Moment bounds for a dimer of face-sharing t₂g ions with six electrons

The cluster has six orbitals and six electrons, with model parameters in eV:
- ion A: orbitals a, e and e′ at ε = 0; U = 3, J = 0.7
- ion B: orbitals a, e and e′ at ε = −1; U = 3, J = 0.7
Each atom has Σ εᵢnᵢ + U Σ nᵢ↑nᵢ↓, plus Kanamori's (U − 5J/2)nᵢnⱼ − 2J Sᵢ·Sⱼ + J(c†ᵢ↑c†ᵢ↓cⱼ↓cⱼ↑ + h.c.) for each pair of its orbitals. The hopping −t Σσ (c†ᵢσ cⱼσ + h.c.) has t = 1.4 for A(a)–B(a); t = −0.35 for A(e)–B(e) and A(e′)–B(e′).

E(S) is this finite model's lowest energy with total spin S, measured from 2.4 eV, the rounded minimum without hopping. Do high-degree operators on single atoms or bilinears between atoms give the better lower bound?

Bounds are rounded outwards (lower ones down, upper ones up, after a tiny safety margin that can shift even round values). Gaps and percentages come from the printed numbers, and those marked ≤ are rounded up.

Writing n(s) for n electrons with spin s, the interacting atoms have these lowest energies at and near their fillings:
- A: 2(0) at 2.3; 2(1) at 0.9; 3(1/2) at 4.8; 3(3/2) at 2.7; 4(0) at 10.3; 4(1) at 8.9
- B: 2(0) at 0.3; 2(1) at −1.1; 3(1/2) at 1.8; 3(3/2) at −0.3; 4(0) at 6.3; 4(1) at 4.9

Without hopping, a lowest state has 3(3/2) on A and 3(3/2) on B, at 2.7 − 0.3. With it, numerical eigenvectors give E(0) ≤ −1.2710, E(1) ≤ −1.1327, E(2) ≤ −0.8354 and E(3) ≤ 0.0001. For certified lower bounds we minimize ⟨H⟩ over symmetric moments that make ⟨X†Y⟩ positive semidefinite for X and Y in one list for the whole cluster, in a state annihilated by Σnᵢ − 6, by the total Sᶻ − S and S⁺, and by operators that lead to an impossible sector. The list always has 1, c, c† and the bilinears within each atom.

One route adds the bilinears between atoms, which gives the D, Q and G conditions. The other makes each interacting atom's density matrix positive, and adds the spin-½ parts of its cubic operators c†cc and quintic ones c†c†ccc, with adjoints, in which just one orbital, a hopping one, appears an odd number of times. For example, with A's orbitals numbered in order, the commutator of c₁↑ with that atom's energy is 3n₁↓c₁↑ + 0.9n₂↑c₁↑ + 1.6n₂↓c₁↑ − 0.7S⁻₂c₁↓ + 0.7c†₁↓c₂↓c₂↑ + 0.9n₃↑c₁↑ + 1.6n₃↓c₁↑ − 0.7S⁻₃c₁↓ + 0.7c†₁↓c₃↓c₃↑. Spin dressing adds Sᶻc↑ + S⁻c↓, with an ion's spin and another atom's hopping electron.

constraints | moments for each S | seconds | E(0) ≥ | E(1) ≥ | E(2) ≥ | gap/|E(0)|
atomic density matrices | 87, 176, 176 | 0.5 | −4.201 | −3.380 | −1.913 | 231%
those + cubic | 183, 368, 368 | 1.8 | −1.3206 | −1.2012 | −0.8580 | 3.9%
those + cubic + quintic | 1183, 2368, 2368 | 50 | −1.2760 | −1.1775 | −0.8526 | 0.39%
DQG | 71, 156, 156 | 0.8 | −1.3613 | −1.1920 | −0.8355 | 7.1%
DQG + atomic density matrices | 109, 232, 232 | 1.1 | −1.3613 | −1.1920 | −0.8355 | 7.1%
both routes | 1183, 2380, 2380 | 38 | −1.2760 | −1.1655 | −0.8355 | 0.39%
both + spin dressing | 1271, 2592, 2592 | 54 | −1.2747 | −1.1436 | −0.8355 | 0.29%

For the singlet, which hopping takes down to −1.27 eV, DQG leaves 18 times the gap that the atomic route does. The trial states put the triplet 138.3 meV above the singlet, and the table proves at least 127.4 meV. These are some uncertified optimal moments for S = 0, each rounded on its own, where a hop is Σσ (c†c + h.c.).

mean of | first row | with cubic | DQG | last row | trial state, symmetrized
electrons in A(a) | 1.000 | 0.936 | 0.935 | 0.936 | 0.936
electrons in A(e) | 1.000 | 0.988 | 0.989 | 0.991 | 0.991
electrons in B(a) | 1.000 | 1.065 | 1.065 | 1.064 | 1.064
electrons in B(e) | 1.000 | 1.012 | 1.011 | 1.009 | 1.010
spin squared on A | 3.750 | 3.247 | 3.246 | 3.273 | 3.272
spin squared on B | 3.750 | 3.247 | 3.246 | 3.273 | 3.272
hop A(a)–B(a) | 2.000 | 1.379 | 1.409 | 1.387 | 1.387
hop A(e)–B(e) | −2.000 | −0.616 | −0.574 | −0.538 | −0.529
spin product of A and B | −3.750 | −3.247 | −3.246 | −3.273 | −3.272

Scaling every hopping changes the comparison as follows.

S | factor | E(S) ≤ | with cubic | gap | DQG | gap
0 | 0.25 | −0.0874 | −0.0930 | 6.4% | −0.1000 | 14%
0 | 0.5 | −0.3424 | −0.3617 | 5.6% | −0.3837 | 12%
0 | 2 | −4.1647 | −4.2323 | 1.6% | −4.267 | 2.5%
0 | 4 | −11.5670 | −11.5997 | 0.28% | −11.6290 | 0.54%
1 | 0.25 | −0.0734 | −0.0804 | 9.5% | −0.0799 | 8.9%
1 | 0.5 | −0.2934 | −0.3192 | 8.8% | −0.3171 | 8.1%
1 | 2 | −3.7576 | −3.880 | 3.3% | −3.8198 | 1.7%
1 | 4 | −10.1324 | −10.377 | 2.4% | −10.1729 | 0.40%
2 | 0.25 | −0.044819 | −0.04573 | 2.0% | −0.044820 | ≤0.01%
2 | 0.5 | −0.18803 | −0.1939 | 3.1% | −0.18804 | ≤0.01%
2 | 2 | −3.12058 | −3.1463 | 0.82% | −3.12059 | ≤0.01%
2 | 4 | −8.49827 | −8.5142 | 0.19% | −8.49828 | ≤0.01%